Free energy of the five-colouring problem on the square lattice with second neighbours

The infinite square lattice with second neighbours has a site at each integer (x,y). Sites that differ by (1,0) or (0,1) share a bond of type 1, and those that differ by (1,−1) or (1,1) share a bond of type 2. Each site has one of the colours a, b, c, d, e, and δᵢⱼ is 1 for equal colours and 0 otherwise. The Boltzmann weight has a factor (1 − δᵢⱼ) for each bond of type 1 and (1/4)^δᵢⱼ for each bond of type 2. Bound κ = lim Z^(1/N), where Z sums these weights on a rectangle of N sites with free boundaries. The free energy per site is −kT ln κ.

Bounds are rounded outwards (lower ones down, upper ones up). Gaps and percentages come from the printed numbers.

Let λₙ and μₙ be the growth factors of Z per row on an open strip and on a cylinder, with rows of n sites. Building Z column by column instead uses a matrix S that is symmetric, because the weights are mirror symmetric. Rayleigh's principle for S, with half of a strip as trial vector, gives κ^(n−m) ≥ λₙ/λₘ for odd m < n, and tr Sⁿ gives κⁿ ≤ μₙ for even n (Calkin–Wilf).

Each growth factor is the top eigenvalue of a transfer matrix T. Rows equivalent under spatial symmetry or any permutation of the states form one class. Entry (i, j) sums the weights of all rows of class j that can follow one of class i. Rows that are forbidden, or that nothing can follow, are left out.

Strip of 1, on a alone: λ₁ = 4.
Strip of 2, on ab alone: λ₂ = 121/16.
Cylinder of 2, joined both ways round, on ab alone: μ₂ = 1633/256.
Strip of 3, on aba, abc: 256T = [1633 2424; 808 2720], so λ₃ = (4353 + √9015937)/512 ≈ 14.367.
Cylinder of 3, on abc alone: μ₃ = 133/32.
Strip of 4, on abab, abac, abca, abcd: 4096T = [24961 65400 27696 17760; 10900 53012 19856 34592; 9232 39712 17024 31232; 2960 34592 15616 52496] maps (32, 27, 22, 23) to (3582344, 3012572, 2460512, 2579664), so 3012572/27 ≤ 4096λ₄ ≤ 2579664/23. Numerically, λ₄ ≈ 27.304.
Cylinder of 4, on abab, abac, abcd: 65536T = [394753 888000 104448; 148000 609824 321536; 17408 321536 558080] maps (54, 37, 26) to (56888310, 38915424, 27346944), so 38915424/37 ≤ 65536μ₄ ≤ 56888310/54. Numerically, μ₄ ≈ 16.054.

Each eigenvalue lies between a Rayleigh quotient and the largest ratio (Tv)ᵢ/vᵢ of a positive vector (Collatz–Wielandt), and what follows uses those enclosures unrounded, or the exact values. The table takes the best m, and gives the least gap so far in ln κ over the estimated entropy, Δ ≈ 0.88 per site. The time at n = 5 includes finding μ₅.
n | m | κ ≥ | κ ≤ | gap/Δ | time
2 | 1 | 1.8906 | 2.5257 | 33% | <0.01 s
3 | 1 | 1.8951 | – | 33% | <0.01 s
4 | 3 | 1.9005 | 2.0017 | 5.9% | 0.01 s
5 | 3 | 1.9006 | – | 5.9% | 0.05 s
6 | 5 | 1.9008 | 1.9237 | 1.4% | 0.5 s
7 | 5 | 1.9008 | – | 1.4% | 0.6 s
8 | 7 | 1.9009 | 1.9069 | 0.36% | 20 s

Parity matters here: μ₃^(1/3) = 1.608 is below κ.

Altogether 0.6423 ≤ ln κ ≤ 0.6455. Averaging each interaction independently, like Pauling, gives κ ≈ 5 × (4/5)² × 289/400 = 2.3120, whose logarithm lies 22% of Δ above the upper bound.